Three quarks of masses 3/2, 8 and 15 with a Coulomb strength of 0.4

In the 3D continuum (ħ = 1), with no exchange symmetry imposed, H = p₁²/3 + p₂²/16 + p₃²/30 + Σ (rᵢⱼ − 0.4/rᵢⱼ). Bound the lowest energy E at zero total momentum.

Final and intermediate bounds are rounded outwards (lower ones down, upper ones up), with their coefficients rounded in the safe direction. Gaps come from the printed numbers.

1. Sharing the kinetic energy. Each of these momenta is conjugate to its pair's separation, and is squared using p₁ + p₂ + p₃ = 0:
k₁₂ = 0.8p₁ − p₂/5, k₁₂² = 0.8p₁² + p₂²/5 − 0.16p₃²
k₁₃ = 5p₁/6 − p₃/6, k₁₃² = 5p₁²/6 − 5p₂²/36 + p₃²/6
k₂₃ = 0.6p₂ − 0.4p₃, k₂₃² = −0.24p₁² + 0.6p₂² + 0.4p₃²
The kinetic energy is at least 0.218k₁₂² + 0.214k₁₃² + 0.081k₂₃², term by term:
p₁²: 0.8·0.218 + (5/6)·0.214 − 0.24·0.081 ≤ 1/3
p₂²: 0.2·0.218 − (5/36)·0.214 + 0.6·0.081 ≤ 1/16
p₃²: −0.16·0.218 + (1/6)·0.214 + 0.4·0.081 ≤ 1/30

2. The pairs. H is at least the sum of three pair Hamiltonians, each its ak² plus its potential. If φu > 0 and Q = r(h − ε)(φu)/φ ≥ 0, then h ≥ ε, by Barta's inequality. The polynomial u is the series solution of Q = 0, cut off and rounded down.
As 0.218 ≥ 1/4.59, pair 12 is at least h/4.59, with h = −∇² − 1.836/r + 4.59r.
ε = 3.45, φ = exp(−3.6r): Q = −ru″ − (2 − 7.2r)u′ + (5.364 − 16.41r + 4.59r²)u.
Then u = 1 + 2.682r + 2.881r² + 1.459r³ gives Q ≥ 0.000648r + 0.010464r² + 4.3736r³ − 10.719r⁴ + 6.6968r⁵ ≥ 0, as 10.719² ≤ 4·4.3736·6.6968.
As 0.214 ≥ 1/4.68, pair 13 is at least h/4.68, with h = −∇² − 1.872/r + 4.68r.
ε = 3.45, φ = exp(−3.6r): Q = −ru″ − (2 − 7.2r)u′ + (5.328 − 16.41r + 4.68r²)u.
Then u = 1 + 2.664r + 2.827r² + 1.394r³ gives Q ≥ 0.002592r + 0.006816r² + 3.6140r³ − 9.6452r⁴ + 6.5239r⁵ ≥ 0, as 9.6452² ≤ 4·3.6140·6.5239.
As 0.081 ≥ 1/12.4, pair 23 is at least h/12.4, with h = −∇² − 4.96/r + 12.4r.
ε = −0.28, φ = exp(−5r): Q = −ru″ − (2 − 10r)u′ + (5.04 − 24.72r + 12.4r²)u.
Then u = 1 + 2.52r + 2.19r² gives Q ≥ 0.0408r + 4.943r² − 22.89r³ + 27.15r⁴ ≥ 0, as 22.89² ≤ 4·4.943·27.15.
So E ≥ 3.45/4.59 + 3.45/4.68 − 0.28/12.4 ≥ 1.466.

3. A Gaussian. Take ψ = exp(−(2r₁₂² + 3r₁₃² + 11r₂₃²)/2), and read its coefficients as conductances, with Laplacian
L = [5, −2, −3; −2, 13, −11; −3, −11, 14].
With node 3 grounded, its inverse is [13, 2; 2, 5]/61.
The resistances Rᵢⱼ are 14 (12), 13 (13) and 5 (23), over 61. Each component of rᵢⱼ has the variance Rᵢⱼ/2, so ⟨r⟩ = 2√(R/π) and ⟨1/r⟩ = 2/√(πR), while ⟨pᵢ²⟩ = 3Lᵢᵢ/2. The kinetic energy is (3/4)(5/(3/2) + 13/8 + 14/15) = 4.41875, Σ⟨1/r⟩ = 2√(61/π)·(1/√14 + 1/√13 + 1/√5) ≥ 8.7408, and Σ⟨r⟩ = 2(√14 + √13 + √5)/√(61π) ≤ 1.3846.

4. The upper bound. Stretching that state by t gives ⟨H⟩ ≤ 4.4188/t² + 1.3846t − 3.4963/t. At t = 1.4, E ≤ 1.696.

Result: 1.466 ≤ E ≤ 1.696. The gap is 10.2% of the trial state's kinetic energy, 4.41875/1.4² ≈ 2.25. Exact pair levels, which guided each ε, would give 1.531, and a basis of Gaussians gives 1.574 (both uncertified).

Second case. With no exchange symmetry imposed, H = p₁²/3 + p₂²/16 + p₃²/30 + Σ (rᵢⱼ − 1/rᵢⱼ).

1. Sharing the kinetic energy.
k₁₂ = 0.86p₁ − 0.14p₂, k₁₂² = 0.86p₁² + 0.14p₂² − 0.1204p₃²
k₁₃ = 0.9p₁ − p₃/10, k₁₃² = 0.9p₁² − 0.09p₂² + p₃²/10
k₂₃ = 0.58p₂ − 0.42p₃, k₂₃² = −0.2436p₁² + 0.58p₂² + 0.42p₃²
The kinetic energy is at least 0.203k₁₂² + 0.2k₁₃² + 0.0897k₂₃², term by term:
p₁²: 0.86·0.203 + 0.9·0.2 − 0.2436·0.0897 ≤ 1/3
p₂²: 0.14·0.203 − 0.09·0.2 + 0.58·0.0897 ≤ 1/16
p₃²: −0.1204·0.203 + 0.1·0.2 + 0.42·0.0897 ≤ 1/30

2. The pairs.
As 0.203 ≥ 1/4.93, pair 12 is at least h/4.93, with h = −∇² − 4.93/r + 4.93r.
ε = −3.50, φ = exp(−4.1r): Q = −ru″ − (2 − 8.2r)u′ + (3.27 − 13.31r + 4.93r²)u.
Then u = 1 + 1.63r + 0.897r² gives Q ≥ 0.01 + 0.0041r + 0.8786r² − 3.904r³ + 4.422r⁴ ≥ 0, as 3.904² ≤ 4·0.8786·4.422.
As 0.2 ≥ 1/5, pair 13 is at least h/5, with h = −∇² − 5/r + 5r.
ε = −3.64, φ = exp(−4.2r): Q = −ru″ − (2 − 8.4r)u′ + (3.4 − 14r + 5r²)u.
Then u = 1 + 1.7r + 1.01r² gives Q ≥ 1.602r² − 5.64r³ + 5.05r⁴ ≥ 0, as 5.64² ≤ 4·1.602·5.05.
As 0.0897 ≥ 1/11.2, pair 23 is at least h/11.2, with h = −∇² − 11.2/r + 11.2r.
ε = −28.69, φ = exp(−6.6r): Q = −ru″ − (2 − 13.2r)u′ + (2 − 14.87r + 11.2r²)u.
Then u = 1 + r gives Q ≥ 0.33r − 3.67r² + 11.2r³ ≥ 0, as 3.67² ≤ 4·0.33·11.2.
So E ≥ −3.50/4.93 − 3.64/5 − 28.69/11.2 ≥ −4.000.

3. A Gaussian. Take ψ = exp(−(2r₁₂² + 3r₁₃² + 17r₂₃²)/2), and read its coefficients as conductances, with Laplacian
L = [5, −2, −3; −2, 19, −17; −3, −17, 20].
With node 3 grounded, its inverse is [19, 2; 2, 5]/91.
The resistances Rᵢⱼ are 20 (12), 19 (13) and 5 (23), over 91. The kinetic energy is (3/4)(5/(3/2) + 19/8 + 20/15) = 169/32, Σ⟨1/r⟩ = 2√(91/π)·(1/√20 + 1/√19 + 1/√5) ≥ 9.6901, and Σ⟨r⟩ = 2(√20 + √19 + √5)/√(91π) ≤ 1.3091.

4. The upper bound. Stretching that state by t gives ⟨H⟩ ≤ 169/(32t²) + 1.3091t − 9.6901/t. At t = 0.97, E ≤ −3.106.

Result: −4.000 ≤ E ≤ −3.106. The gap is 15.9% of the trial state's kinetic energy, (169/32)/0.97² ≈ 5.61. Exact pair levels would give −3.938, and a basis of Gaussians gives −3.767 (both uncertified).